The best order of 4 unequal screened charges in a linear harmonic trap

4 classical particles move on the x axis: 2 of kind A (charge q = 1, trap energy 0.5x² + 0.1x), 1 of kind B (charge q = 3, trap energy 1.5x² + 0.3x) and 1 of kind C (charge q = 3, trap energy 1.5x² − 1.5x). A pair at distance r adds qq′ exp(−r)/r. Find the order in the ground state, and enclose its energy E₀.

Bounds, including the cost of other orders, are rounded outwards (lower ones down, upper ones up), and the closest rival's energy down and its slack up. Percentages come from the printed bounds.

In a fixed order each pair energy is convex in x′ − x, so it lies above its tangent at trial positions, a constant force qq′ e⁻ʳ(1 + r)/r². The particles then decouple. With G the net force on one from the others and the linear term, minimizing kx²/2 − Gx, where k = q, gives E ≥ E_trial − Σ (kx − G)²/(2k) for that whole order. Take AABC at −1.87, −1.08, −0.07, 1.38. For each later particle, a row gives the distance, the pair energy and the force on that particle.
A₁ | 0.79, 0.57449, 1.3017 | 1.8, 0.2755, 0.4286 | 3.25, 0.03579, 0.0468
A₂ | 1.01, 1.08184, 2.153 | 2.46, 0.10419, 0.1465
B₃ | 1.45, 1.45595, 2.4601
particle | G | kx | slack
A₁ | −1.8771 | −1.87 | 2.5×10⁻⁵
A₂ | −1.0978 | −1.08 | 0.00016
B₃ | −0.1785 | −0.21 | 0.00017
C₄ | 4.1534 | 4.14 | 3.0×10⁻⁵
The rows' pair energies sum to 0.88578 + 1.18603 + 1.45595, and the trap adds 2.80960. The minimum for AABC is therefore in [6.33697, 6.33736].

trial for AABC | lower | upper | gap/E₀
equal spacing 1.1 from −2.05, matched to the equilibrium | 1.9 | 7.1 | 82%
equilibrium rounded to 0.1 | 6.300 | 6.347 | 0.74%
equilibrium rounded to 0.01 | 6.33697 | 6.33736 | 0.0062%
equilibrium rounded to 0.001 | 6.337250 | 6.337278 | 0.00044%

The closest rival, ABAC, taken at −1.77, −0.62, 0.36, 1.43, has the unbalanced forces −0.006, −0.058, 0.083, −0.038, so it can't go below its energy less its slack, 6.3990 − 0.0043 = 6.3947. Certifying all 12 orders at their equilibria, in interval arithmetic, took 0.01 s.
rank | order | spacings | E, at least
1 | AABC | 0.79, 1.01, 1.45 | 6.337274
2 | ABAC | 1.15, 0.99, 1.06 | 6.3986
3 | BAAC | 0.97, 0.66, 1.03 | 6.866
4 | ABCA | 1.17, 1.40, 1.07 | 6.981
5 | BACA | 1.00, 1.01, 1.06 | 7.36
6 | BCAA | 1.40, 0.93, 0.74 | 8.19
7 | AACB | 0.80, 1.04, 1.24 | 8.74
8 | ACBA | 1.20, 1.20, 1.10 | 9.31
9 | ACAB | 1.19, 0.87, 0.92 | 9.83
10 | CBAA | 1.21, 0.95, 0.75 | 10.53
11 | CABA | 0.88, 0.89, 1.09 | 10.75
12 | CAAB | 0.85, 0.59, 0.90 | 11.34
The first equilibrium's energy is at most 6.337275. So 6.337274 ≤ E₀ ≤ 6.337275, and the ground state is AABC. Any other order costs at least 0.061 more, about 0.96% of E₀.